Three strictly correlated electrons in a dot of 10 squares

In the continuous plane, the density ρ is constant on unit squares, listed with their lowest corners: A (0,0) 0.4, B (1,0) 0.4, C (2,0) 0.5, D (1,1) 0.2, E (2,1) 0.3, F (0,2) 0.3, G (1,2) 0.2, H (2,2) 0.3, J (1,3) 0.3, K (2,3) 0.1. Pairs at distance d repel with w = 1/d. V is the least mean repulsion of any plan, a joint distribution of the 3 positions with density ρ.

Bounds on V are rounded outwards (lower ones down, upper ones up). Gaps come from the printed numbers.

With ∫rρ = (5, 4.8) and ∫r²ρ = 22.000, the mean d² of a pair is at most (22.000 − 48.04/3) ≈ 5.987, which would need a fixed centre of mass. As w is falling and convex in d², V ≥ 1.226.

A plan on cell centres becomes a continuous one, with the same distances, when all particles slide together across their cells. This one gives V ≤ 1.425:
probability | cells | d² | repulsion, rounded
0.2 | ACG | 4, 5, 5 | 0.5000 + 0.4472 + 0.4472 = 1.3944
0.1 | ACH | 4, 8, 4 | 0.5000 + 0.3536 + 0.5000 = 1.3536
0.1 | AEJ | 5, 10, 5 | 0.4472 + 0.3162 + 0.4472 = 1.2106
0.1 | BEF | 2, 5, 5 | 0.7071 + 0.4472 + 0.4472 = 1.6015
0.1 | BEJ | 2, 9, 5 | 0.7071 + 0.3333 + 0.4472 = 1.4876
0.2 | BFH | 5, 5, 4 | 0.4472 + 0.4472 + 0.5000 = 1.3944
0.1 | CDJ | 2, 10, 4 | 0.7071 + 0.3162 + 0.5000 = 1.5233
0.1 | CDK | 2, 9, 5 | 0.7071 + 0.3333 + 0.4472 = 1.4876

For a lower bound, take any plan and round each coordinate up or down at random, independently and without bias, to a mesh of spacing h. That adds a variance of h²/6 on average, so if w″ ≤ κ the repulsion rises by at most κh²/6 for each pair and axis, or κh² in all. Lowering 1/d to (3c² − d²)/(2c³) for d < c makes κ = 2/c³. Whatever the plan, each cell's weight goes equally to its corners, giving node occupations m. So for any potential u on the nodes, the rounded plan costs at least the mesh bound, Σmu + min(repulsion − Σu), minimized over all their configurations. For h = 1 and c = 2.4, with an optimal u rounded:
y = 0, x = 0, 1, 2, 3: m = 0.1, 0.2, 0.225, 0.125; u = 0.07, 0.251, 0.305, 0.179
y = 1, x = 0, 1, 2, 3: m = 0.1, 0.25, 0.35, 0.2; u = 0.214, 0.432, 0.462, 0.324
y = 2, x = 0, 1, 2, 3: m = 0.075, 0.175, 0.25, 0.15; u = 0.214, 0.432, 0.487, 0.324
y = 3, x = 0, 1, 2, 3: m = 0.075, 0.2, 0.225, 0.1; u = 0.12, 0.267, 0.305, 0.179
y = 4, x = 1, 2, 3: m = 0.075, 0.1, 0.025; u = 0.046, 0.056, 0
Rounded down, Σmu is 0.9240 and the minimum is 0.2874, with particles at (2, 1), (2, 1) and (1, 4).

Finer meshes, with upper bounds from sliding plans across cells of side h (the best of which stands for V in gap/V), give
h | nodes | c | mesh bound | κh², rounded up | V ≥ | V ≤ | gap/V | time
1 | 19 | 2.4 | 1.211 | 0.145 | 1.066 | 1.425 | 27% | 0.02 s
1/2 | 57 | 2.1 | 1.289 | 0.054 | 1.235 | 1.362 | 9.5% | 0.04 s
1/3 | 115 | 2 | 1.307 | 0.028 | 1.279 | 1.349 | 5.2% | 0.2 s
1/4 | 193 | 1.9 | 1.319 | 0.019 | 1.300 | 1.345 | 3.4% | 0.9 s
1/6 | 409 | 1.9 | 1.3211 | 0.0081 | 1.3130 | 1.3420 | 2.2% | 8 s

Averages over the finest plan (uncertified):
one electron in | the others' centre | nearest neighbour
A, around (0.5, 0.5) | (2.1, 1.8) | 2.0
B, around (1.5, 0.5) | (1.7, 2.3) | 1.9
C, around (2.5, 0.5) | (1.4, 2.0) | 1.9
D, around (1.5, 1.5) | (2.1, 1.9) | 1.8
E, around (2.5, 1.5) | (1.1, 1.7) | 1.9
F, around (0.5, 2.5) | (2.2, 1.3) | 2.2
G, around (1.5, 2.5) | (1.7, 0.7) | 2.0
H, around (2.5, 2.5) | (1.2, 1.2) | 2.0
J, around (1.5, 3.5) | (1.8, 0.8) | 2.3
K, around (2.5, 3.5) | (1.7, 1.0) | 2.3